Is there a gap in a qubit chain with the moves 001 ↔ 100 and 011 ↔ 101?

Each site of an infinite chain has the states |0⟩, |1⟩, and H = Σhᵢ, where hᵢ acts on 3 consecutive sites as 2P₁ + 3P₂ + P₃, with orthogonal projectors on
P₁: 3|001⟩ − 2|100⟩
P₂: |011⟩ − 2|101⟩
P₃: the span of |010⟩, |110⟩, |111⟩
Bound Δ, the infimum of the positive spectrum over all finite defects and domain walls between zero-energy states.

All bounds are rounded outwards (lower ones down, upper ones up). The percentage width comes from the printed bounds, as does the percentage after “at least”, which is rounded down.

The moves conserve the count N(1). Up to period 3, the repeating pattern on which no term acts is 0.

Upper bounds. H maps a finite defect in such patterns only to other shapes and positions of it, and any positive level among these is at least Δ (z is the Bloch phase per step, tried at ±1). A search of hundreds of defects for low levels gave this example:
- …000 1 000… only hops, in steps of 2. On it 13H = 39 − 12z − 12z⁻¹. At z = 1 this is 15/13.

On 4 sites, h₁+h₂ splits the strings on which it acts into connected classes:
0001 0100: [[18,−12], [−12,21]]/13, characteristic polynomial 13x² − 39x + 18, eigenvalues (39 − 3√65)/26, (39 + 3√65)/26
0010 1000: [[31,−12], [−12,8]]/13, characteristic polynomial 13x² − 39x + 8, eigenvalues (39 − √1105)/26, (39 + √1105)/26
0011 0101 1001 1100: [[129,−78,−60,0], [−78,221,0,0], [−60,0,130,−60], [0,0,−60,105]]/65, characteristic polynomial 845x⁴ − 7605x³ + 22225x² − 23427x + 6714, eigenvalues 0.452, 1.44, 2.89, 4.21
0110 1010: [[8,−6], [−6,17]]/5, eigenvalues 1, 4
0111 1011 1101: [[8,−6,0], [−6,15,−6], [0,−6,17]]/5, characteristic polynomial 25x³ − 200x² + 439x − 228, eigenvalues 0.754, 2.61, 4.64
1110 (and 1 more with this spectrum): 2

On 5 sites, h₁+h₂+h₃ has these lowest classes:
00001 00100 10000: [[18,−12,0], [−12,39,−12], [0,−12,8]]/13, characteristic polynomial 169x³ − 845x² + 870x − 144, eigenvalues 0.204, 1.14, 3.66
00010 01000: [[31,−12], [−12,21]]/13, eigenvalues 1, 3
00011 00101 01001 01100 10001 10100: [[129,−78,−60,0,0,0], [−78,311,0,0,−60,0], [−60,0,195,−60,0,0], [0,0,−60,144,0,−78], [0,−60,0,0,130,−60], [0,0,0,−78,−60,261]]/65, eigenvalues 0.723, 1.53, 1.68, 3.68, …
00110 01010 10010 11000: [[194,−78,−60,0], [−78,286,0,0], [−60,0,195,−60], [0,0,−60,105]]/65, characteristic polynomial 845x⁴ − 10140x³ + 41335x² − 66192x + 34344, eigenvalues 1.02, 2.07, 3.71, 5.21
00111 01011 01101 10011 10101 11001 11100: [[194,−78,0,−60,0,0,0], [−78,260,−78,0,0,0,0], [0,−78,260,0,−78,0,0], [−60,0,0,169,−78,−60,0], [0,0,−78,−78,377,0,0], [0,0,0,−60,0,195,−60], [0,0,0,0,0,−60,170]]/65, eigenvalues 0.993, 1.87, 2.67, 3.25, …
01111 10111 11011 11101: [[13,−6,0,0], [−6,20,−6,0], [0,−6,20,−6], [0,0,−6,22]]/5, characteristic polynomial 25x⁴ − 375x³ + 1978x² − 4296x + 3208, eigenvalues 1.66, 2.86, 4.56, 5.92

A short certificate, checked exactly, is M = 0.21{h₁,h₂} + 0.56{h₂,h₃} + 0.23{h₃,h₄} + 0.67{h₁,h₃} + 0.33{h₂,h₄} + {h₁,h₄} + ΣᵢΣ_P aᵢ(P) g(P) Pᵢ ≥ 0, where h = Σg(P) P:
projector | g | a₁, a₂, a₃, a₄ | g − Σa
P₁ | 2 | 0.44, −0.4, 0.55, 0.39 | 1.02
P₂ | 3 | 0.3, 0.8, −0.9, 1.78 | 1.02
P₃ | 1 | 0.15, 0.22, −0.23, −0.16 | 1.02
The anticommutators have total weight 1 at each distance up to 3, as in H², and farther terms commute and have products ≥ 0. So the translates of M add up to at most H² − 1.02H, and Δ ≥ 1.02.

Lower bounds. Let εₘ be the least nonzero level of m consecutive terms with open ends. Terms more than 2 apart commute, so their products are ≥ 0, and ‖h‖ ≤ 3. Squaring the block and adding its translates, as Knabe did, then gives Δ ≥ (mεₘ − 2² × 3)/(m − 2), which no length below makes positive. More flexibly, a semidefinite program makes Σᵢⱼhᵢhⱼ/(m − |i − j|) − γΣhᵢ/m + Y⊗1 − 1⊗Y ≥ 0 on the block, where Y acts on the excited states of m − 1 terms, within each class of strings that they connect. Over all translates Y cancels and only distant products are missing, so H² ≥ γH and Δ ≥ γ.
m | largest matrix | εₘ ≥ | in the class of | unknowns in Y | γ | seconds
3 | 7 | 0.2044 | 00001 | 27 | 1.15384 | 0.04
4 | 13 | 0.2524 | 000010 | – | not run | <0.01
5 | 24 | 0.2489 | 0000001 | – | not run | <0.01
6 | 46 | 0.2572 | 00000010 | – | not run | 0.01
7 | 86 | 0.2566 | 000000001 | – | not run | 0.03
8 | 166 | 0.2579 | 0000000010 | – | not run | 0.1
9 | 314 | 0.2578 | 00000000001 | – | not run | 0.2

What mattered at m = 3. Each version of that inequality is limited by a worst block state (uncertified), whose products at distance 0, 1, … add up to about the best γ, in units of its energy. With Y = 0 it has 56, 11, 33% of its energy on successive terms, whereas Y forces equal shares.
version | % of its energy in the leading parts of h | products by distance | γ
Y = 0 | P₁: 89, P₃: 11 | 1.887, −0.432, −2.374 | none
full | P₃: 87, P₁: 13 | 1.133, 0.267, −0.246 | 1.15384

So 1.15384 ≤ Δ ≤ 15/13, a width of under 0.001% of the upper bound. The level ε₉ ≤ 0.2579, with 36, 49, 5, 8, 1, 1, <1, <1, ≈0% of its energy on successive terms, lies at least 77% below Δ: the ends put it inside the bulk gap.